The order of the levels of the attractive Hellmann potential

In the continuum in three dimensions, H = −½∇² + V(r) in atomic units, with V(r) = −(1 + 4e^(−2r))/r. A level's label starts with its number of radial nodes plus ℓ + 1. In what order do the lowest levels come, and how short a proof does each step have?

Bounds are rounded outwards (lower ones down, upper ones up), and each staircase's heights away from the curve that it bounds, sometimes with an extra margin. Gaps between levels come from the printed numbers.

At a fixed energy ε, w = √r times the radial function obeys w″ = Qw in the variable ln r, with Q = (ℓ + ½)² + 2r²(V − ε). By Sturm's theorem its zeros count the sector's levels below ε, and raising Q can only remove zeros. So a staircase above Q can prove that one level is below ε, and a staircase below Q that the next is above. The table lists consecutive levels from a validated integration, with the running number of states, not counting spin. It then gives the gap to the next level, between the middles of their intervals and relative to the lower one's binding energy, a separating ε, and the fewest steps found for the two staircases, with at most 60 each and round radii.

level | E between | states | gap | ε | steps
1s | −6.450 and −6.449 | 1 | 95% | −2 | 6 + 4
2s | −0.3293 and −0.3292 | 2 | 52% | −0.21 | 11 + 3
2p | −0.1570 and −0.1569 | 5 | 38% | −0.13 | 11 + 12
3s | −0.09788 and −0.09787 | 6 | 34% | −0.08 | 19 + 9
3p | −0.06503 and −0.06502 | 9 | 14% | −0.058 | 22 + 17
3d | −0.05568 and −0.05567 | 14 | 16% | −0.053 | 20 + 30
4s | −0.04691 and −0.04690 | 15 | 25% | −0.041 | 32 + 16
4p | −0.03519 and −0.03518 | 18 | 11% | −0.033 | 49 + 23
4d | −0.03132 and −0.03131 | 23 | – | – | –

Two of these pairs of staircases are written out below. On a step of height ±k², let a be k times its length in ln r. Then y = w′/w becomes k(y + k tanh a)/(k + y tanh a) for +k², and k(y − k tan a)/(k + y tan a) for −k². A finite first step starts w at y = k, and the last step adds a zero if it's entered with y < −k. A wall is an infinitely high step, which starts w at zero or ends the count. Each row gives the radius where a step ends, its height (proved in interval arithmetic), a, the new y and the zeros so far. The proof itself uses unrounded a and y.

For 2p < −0.13, Q = 2.25 − 2r + 0.26r² − 8r e^(−2r), and a staircase above Q must give at least one zero:
r | height | a | y | zeros
0.235 | 2.26 | – | 1.503 | 0
0.45 | 0.62 | 0.5115 | 0.9867 | 0
0.71 | −0.06 | 0.1117 | 0.6607 | 0
1.1 | −0.41 | 0.2803 | 0.3673 | 0
1.8 | −0.61 | 0.3846 | 0.04292 | 0
2.6 | −0.9 | 0.3489 | −0.2972 | 0
4.9 | −1.3 | 0.7226 | −1.691 | 0
6.1 | −0.27 | 0.1138 | −2.788 | 0
7.9 | 2.68 | 0.4233 | −6.680 | 0
13 | 20.2 | 2.239 | 5.049 | 1
∞ | wall | – | – | 1

For 3s > −0.13, Q = 0.25 − 2r + 0.26r² − 8r e^(−2r), and a staircase below Q must give at most two zeros:
r | height | a | y | zeros
0.014 | 0.11 | – | 0.3317 | 0
0.036 | −0.09 | 0.2833 | 0.1848 | 0
0.063 | −0.32 | 0.3166 | −0.0004440 | 0
0.099 | −0.6 | 0.3501 | −0.2833 | 0
0.15 | −0.94 | 0.4029 | −0.7956 | 0
0.24 | −1.41 | 0.5581 | −2.642 | 0
1.35 | −2.71 | 2.843 | −1.430 | 1
6 | −3.62 | 2.838 | −0.6755 | 2
7.6 | −2.4 | 0.3662 | −1.525 | 2
9.7 | 0.06 | 0.05976 | −2.402 | 2
14 | 5.31 | 0.8455 | −2.891 | 2
∞ | 23.2 | – | k ≈ 4.817 | 2

For 3s < −0.08, Q = 0.25 − 2r + 0.16r² − 8r e^(−2r), and a staircase above Q must give at least three zeros:
r | height | a | y | zeros
0.0165 | 0.26 | – | 0.5099 | 0
0.035 | 0.09 | 0.2256 | 0.4186 | 0
0.057 | −0.08 | 0.1379 | 0.3147 | 0
0.08 | −0.27 | 0.1761 | 0.2006 | 0
0.11 | −0.45 | 0.2136 | 0.05171 | 0
0.145 | −0.67 | 0.2261 | −0.1346 | 0
0.19 | −0.9 | 0.2564 | −0.3982 | 0
0.26 | −1.16 | 0.3378 | −0.8925 | 0
0.73 | −1.49 | 1.260 | 3.675 | 1
1.25 | −2.48 | 0.8470 | 0.5200 | 1
1.9 | −2.82 | 0.7031 | −0.7156 | 1
4.5 | −3.31 | 1.569 | 4.654 | 2
7.9 | −5.51 | 1.321 | −0.5184 | 2
9.4 | −4.41 | 0.3651 | −1.459 | 2
11 | −2.38 | 0.2425 | −2.402 | 2
12.5 | 0.26 | 0.06518 | −3.416 | 2
15 | 6.26 | 0.4562 | −5.631 | 2
20 | 24.26 | 1.417 | 76.74 | 3
∞ | wall | – | – | 3

For 3p > −0.08, Q = 2.25 − 2r + 0.16r² − 8r e^(−2r), and a staircase below Q must give at most one zero:
r | height | a | y | zeros
0.225 | 0.66 | – | 0.8124 | 0
0.44 | −0.06 | 0.1643 | 0.4980 | 0
0.81 | −0.55 | 0.4526 | 0.1036 | 0
1.3 | −0.86 | 0.4387 | −0.3151 | 0
1.85 | −1.27 | 0.3976 | −0.8932 | 0
2.65 | −2.04 | 0.5133 | −2.623 | 0
10.5 | −4.01 | 2.757 | −1.185 | 1
14 | −1.12 | 0.3045 | −2.340 | 1
∞ | 5.6 | – | k ≈ 2.366 | 1